A one-dimensional cluster A₄B with contact forces

The real line holds four bosons A of mass 1 and a fixed centre B. H = Σpᵢ²/2mᵢ + Σgᵢⱼδ(xᵢ − xⱼ) over ten pairs (ħ = 1), where g(AA) = −1 and g(AB) = −1. Is A₄B stable, and where is the bottom E of its spectrum?

Decimal bounds, including those on the margin of stability, are rounded outwards (lower ones down, upper ones up). Percentages come from the printed bounds.

A pair of reduced mass μ has the cusp exp(−κ|x|), with κ = −μg: κ(AA) = 1 × 1/2 = 1/2 and κ(AB) = 1 × 1 = 1. So A₂ is bound at −½ × 1/2 × 1 = −1/4 and AB is bound at −½ × 1 × 1 = −1/2.

Share each particle's kinetic energy equally among its attractive pairs (four for A), which then have reduced masses μ(AA) = 2 and μ(AB) = 4. That gives E ≥ −Σμg²/2 = −14.

Barta: E is at least the least Hψ/ψ of any positive ψ. The product ψ of the ten cusps cancels every δ, and decays in each gap at the rate a = Σκ of the pairs spanning it. With vᵢ = −∂ᵢ ln ψ/mᵢ, the three orderings up to reflection have
ordering | a | v | Hψ/ψ = −Σ½mv² | probability
AAAAB | 5/2, 4, 9/2, 4 | −5/2, −3/2, −1/2, 1/2, 0 | −25/8 − 9/8 − 1/8 − 1/8 = −9/2 | 2/7
AAABA | 5/2, 4, 9/2, 5/2 | −5/2, −3/2, −1/2, 0, 5/2 | −25/8 − 9/8 − 1/8 − 25/8 = −15/2 | 16/35
AABAA | 5/2, 4, 4, 5/2 | −5/2, −3/2, 0, 3/2, 5/2 | −25/8 − 9/8 − 9/8 − 25/8 = −17/2 | 9/35
The least value, in AABAA, proves E ≥ −17/2 = −8.5000. The probabilities go as 1/Πa, halved for AABAA with no separate mirror image, and averaging gives E ≤ −69/10 = −6.9000.

The v need not be a gradient. Squaring ∂ᵢ + mᵢvᵢ proves E ≥ −max Σ½mv² whenever the separation speeds of two neighbours, before and after their exchange, add up to at least −2g: 2 for AA and 2 for AB. The centre B keeps v = 0. The optimum rounds to this, with v reversed and negated in mirror images.
ordering | v | Σ½mv²
AAAAB | −3.03, −2.03, −1.03, −0.03, 0 | 7.1818
AAABA | −2.68, −1.68, −0.68, 0, 1.97 | 7.17405
AABAA | −2.32, −1.32, 0, 1.32, 2.32 | 7.1248
In AAABA, for instance, AA has 2 × 1 = 2, AB has 0.68 + 1.32 = 2 with AABAA and BA has 1.97 + 0.03 = 2 with AAAAB. Hence E ≥ −7.1818.

For an upper bound, let the rate in a gap depend freely on the two groups that it separates: a = 2.4 for A–A₃B, 4.9 for B–A₄, 4 for A₂–A₂B and 4.8 for AB–A₃.
ordering | probability | v | Σ½mv² | contacts Σga
AAAAB | 0.2344 | −2.4, −1.6, −0.8, −0.1, 0 | 4.485 | −2.4 − 4 − 4.8 − 4.9 = −16.1
AAABA | 0.4785 | −2.4, −1.6, −0.8, 0, 2.4 | 7.360 | −2.4 − 4 − 4.8 − 2.4 = −13.6
AABAA | 0.2871 | −2.4, −1.6, 0, 1.6, 2.4 | 8.320 | −2.4 − 4 − 4 − 2.4 = −12.8
The unrounded entries give E ≤ −6.9944, and sums of 3, 8 and 24 such functions, with identical particles told apart and then symmetrized, give −7.0485, −7.0675 and −7.0818 (16 s).

Against E ≤ −7.0818, relative gaps are 98% for shared kinetic energy, 20% for Barta and 1.1% for the unrounded v, whose bound is −7.1584 (10 ms). Uncertified, the optimum's multipliers (and the trial state) give probability 0.497 (0.489) to AAABA, 0.342 (0.314) to AABAA and 0.161 (0.197) to AAAAB, while ⟨δ⟩ is 1.23 (1.21) for AA and 1.74 (1.73) for AB.

The same bound on the fragments gives thresholds of at least −3.8248 for A + A₃B, −5/2 for B + A₄, at least −1.9400 for A₂ + A₂B and −3/2 for AB + A₃. So A₄B is stable, by at least 3.2570, or about 46% of |E|.